An electron and a repulsive charge in a spherical cavity with a harmonic potential: local-energy bounds

In effective atomic units, H = −½∇² + 1/r + 0.0002r² acts in the 3D continuum region r < 10, with ψ = 0 at r = 10. Bound E, the lowest level with ℓ = 1, from both sides. Levels are counted within that sector.

Bounds, including intermediate ones, are rounded outwards (lower ones down, upper ones up). Gaps and shortfalls come from the printed numbers.

Since 1/r + 0.0002r² ≥ 0.12, and the lowest level without it is at least 0.1009, E ≥ 0.2209.

Put r = 10x and write the radial function as r f(x). On 0 < x < 1,
  Hf = [−x f″ − 4f′ + (20 + 4x³)f]/(200x).
The boundary condition is f(1) = 0. If f > 0 inside, E lies between the extremes of the local energy e = Hf/f (Barta). For e to stay finite, f needs f′(0) = 5f(0) (the cusp) and f″(1) = −4f′(1).

For f = a₀ + a₁x + a₂x² + a₃x³ that means 5a₀ − a₁ = 0, a₀ + a₁ + a₂ + a₃ = 0 and 2a₁ + 5a₂ + 9a₃ = 0, so f = 1 + 5x − 11x² + 5x³ = (1 − x)(1 + 6x − 5x²). Then e = (105 − 50x + 2x² + 12x³ − 10x⁴)/(100 + 600x − 500x²), which is least near x = 0.77 and greatest at x = 0, so 0.262 ≤ E ≤ 1.05.

Degree 4 allows:
  f = (1 − x)(1 + 6x + 10x² − 12x³) = 1 + 5x + 4x² − 22x³ + 12x⁴,
  f′ = 5 + 8x − 66x² + 48x³,
  f″ = 8 − 132x + 144x²,
  200x·Hf = 60x + 476x² − 772x³ + 260x⁴ + 16x⁵ − 88x⁶ + 48x⁷,
  e = (15 + 134x − 59x² + 6x³ + 10x⁴ − 12x⁵)/(50 + 300x + 500x² − 600x³).
Expand both polynomials in x^j(1 − x)^(5 − j):
j | numerator | denominator | ratio
0 | 15 | 50 | 0.300
1 | 209 | 550 | 0.380
2 | 627 | 2200 | 0.285
3 | 783 | 3200 | 0.245
4 | 456 | 1750 | 0.261
5 | 94 | 250 | 0.376
The denominators are positive, so f has no other zero and e is a weighted mean of the ratios. Rows 3 and 1, rounded outwards, prove 0.244 ≤ E ≤ 0.380. Subdivision sharpens that to 0.270 ≤ E ≤ 0.376, with e least near x = 0.59.

Degree 6 does better:
  f = (1 − x)(1 + 6x + 10x² + 2x³ − 28x⁴ + 14x⁵) = 1 + 5x + 4x² − 8x³ − 30x⁴ + 42x⁵ − 14x⁶,
  f′ = 5 + 8x − 24x² − 120x³ + 210x⁴ − 84x⁵,
  f″ = 8 − 48x − 360x² + 840x³ − 420x⁴,
  200x·Hf = 60x + 224x² + 684x³ − 2260x⁴ + 1612x⁵ − 312x⁶ − 120x⁷ + 168x⁸ − 56x⁹,
  e = (15 + 71x + 242x² − 323x³ + 80x⁴ + 2x⁵ − 28x⁶ + 14x⁷)/(50 + 300x + 500x² + 100x³ − 1400x⁴ + 700x⁵).
Expand both polynomials in x^j(1 − x)^(7 − j):
j | numerator | denominator | ratio
0 | 15 | 50 | 0.3000
1 | 176 | 650 | 0.2708
2 | 983 | 3350 | 0.2934
3 | 2477 | 8850 | 0.2799
4 | 3153 | 11750 | 0.2683
5 | 2104 | 7650 | 0.2750
6 | 665 | 2250 | 0.2956
7 | 73 | 250 | 0.2920
Rows 4 and 0 prove 0.2683 ≤ E ≤ 0.3000. Subdivision sharpens that to 0.2771 ≤ E ≤ 0.3000, with e least near x = 0.53.

The next level in the sector is Δ ≈ 0.246 higher. Polynomials fitted to flatten e about a numerical solution's energy, checked exactly, give:
degree | lower | upper | gap/Δ | seconds
5 | 0.235 | 0.335 | 0.41 | 0.007
7 | 0.2780 | 0.2838 | 0.024 | 0.01
9 | 0.28054 | 0.28079 | 0.0010 | 0.01
11 | 0.2806583 | 0.2806659 | 3.1e-5 | 0.02
14 | 0.2806621367 | 0.2806621409 | 1.7e-8 | 0.03

At E ≈ 0.2807 the eigenfunction's series begins 1 + 5x + 4.39x² − 10.7x³ − 16.3x⁴ + 7.39x⁵, and f begins 1 + 5x + 4x² − 8x³ − 30x⁴ + 42x⁵. The printed f of degree 6 has ⟨r⟩ ≈ 6.572, against 6.540 for the eigenfunction (both uncertified). Its bounds are 0.093 Δ apart, while its mean energy is only 1.6e-4 Δ above E (from unrounded values). The comparison bound falls short of the best upper bound by 0.24 Δ (potential's minimum).

The sector's lowest level of H + g/r is concave in g, with slope ⟨1/r⟩. Local-energy bounds put it above 0.29675 at g = 0.1, above 0.26441 at g = −0.1 and below 0.28067 at g = 0. The two chords give 0.1608 ≤ ⟨1/r⟩ ≤ 0.1626.